Two bosons and an impurity in a one-dimensional trap

Two identical bosons A of mass 3 and an atom B of mass 1 move on a continuous line, each in a harmonic trap with ħ = ω = 1. Pairs repel by gδ(x − x′), with g(AA) = 3 and g(AB) = 5. E is the lowest level of odd parity of the internal motion, without the centre of mass's ½.

Bounds are rounded outwards (lower ones down, upper ones up). Gaps come from the printed numbers.

In mass-scaled coordinates this is a plane oscillator, where a pair of reduced mass μ makes a δ line of strength γ = g√μ: 3√(3/2) = 3.6742 for AA and 5√(3/4) = 4.3301 for AB. Each ordering fills a wedge of angle φ, with cos²φ = (3/2) × (3/4)/3² = 1/8 (69.295°) for AAB and cos²φ = (3/4) × (3/4)/1² = 9/16 (41.410°) for ABA. Free levels are 2, 4, 4, 6, 6, 6, 8, 8, …, and hard cores on all three pairs give 1 + 180°/69.295° in AAB, so 2 ≤ E ≤ 3.598.

In the free state with (1, 0) quanta along and across AA, √π V = 3.6742 + 2 × 4.3301 × 1/8 ≈ 4.757, so first order estimates 2 + 4.757/√π = 4.684, beyond even the hard-core value.

Weinstein weakens each line by letting it act on only n Hermite modes. With G their free resolvent, each negative eigenvalue of 1/γ + G(ε) is a level lifted above ε. Take ε = 3.07 and the mode x exp(−x²/2), which leaves 1.57 for the motion across. On one line G = Γ(−0.535)/2Γ(−0.035) = 0.060989. Between lines whose directions differ by θ, √π G = Σⱼ C(2j, j) 4⁻ʲ cos²ʲ⁻¹θ (cos²θ − 2j sin²θ)/(2j + 2 − ε):
AA and AB, θ = 69.295°: √(1/8) × [−1/1.07 − (13/16)/0.93 − (81/512)/2.93 − (205/8192)/4.93 − 0.00367/6.93 + …], so the whole series gives G = −0.372592
AB and the other AB, θ = 180° − 41.410°: −√(9/16) × [−1/1.07 − (5/32)/0.93 − (513/2048)/2.93 − 0.204/4.93 − 0.143/6.93 + …], so G = 0.538297.
On AA and the normalized sum of the AB modes (whose coupling to AA gains √2), 1/γ + G = [[0.272166 + 0.060989, −0.526925], [−0.526925, 0.230940 + 0.060989 + 0.538297]], with eigenvalues −0.00091 and 1.16. Of one free level under 3.07, none can stay, so E ≥ 3.07. At 3.12, [[0.376, −0.529], [−0.529, 0.860]] lifts zero of one, too few.

Rayleigh–Ritz with polynomials in each wedge's polar coordinates gives upper bounds. Gaps are relative to the shift from 2, about 1.10.
n | trial functions | lower | upper | gap | time
1 | 4 | 3.07 | 3.48 | 37% | 90 ms
2 | 12 | 3.0955 | 3.1040 | 0.77% | 0.10 s
4 | 40 | 3.09771 | 3.09803 | 0.029% | 0.10 s
8 | 84 | 3.097970 | 3.098015 | 0.0041% | 0.14 s
16 | 180 | 3.0980079 | 3.0980148 | 0.00063% | 0.27 s
32 | 288 | 3.0980136 | 3.0980148 | 0.00011% | 0.67 s
So 3.0980136 ≤ E ≤ 3.0980148. Eight modes give 2.198 without AA (whose trial ⟨V⟩ is 0.286) and 2.735 without AB (whose trial ⟨V⟩ is 0.098).

The same methods enclose the other low levels of this symmetry.
level | free | bounds (lower at n = 8) | all cores hard
second | 4 | [5.01765, 5.01782] | 3 + 180°/69.295° ≈ 5.598 in AAB
third | 4 | [5.515487, 5.515491] | 1 + 360°/69.295° ≈ 6.195 in AAB
fourth | 6 | [6.95575, 6.95613] | 5 + 180°/69.295° ≈ 7.598 in AAB
fifth | 6 | [7.454087, 7.454105] | 3 + 360°/69.295° ≈ 8.195 in AAB
sixth | 6 | [7.851052, 7.851066] | 1 + 540°/69.295° ≈ 8.793 in AAB

Scaling all couplings:
g(AA), g(AB) | lower at n = 16 | upper
0.3, 0.5 | 2.2395098 | 2.2395100
1.5, 2.5 | 2.8023347 | 2.8023377
6, 10 | 3.318510 | 3.318522
30, 50 | 3.537484 | 3.537500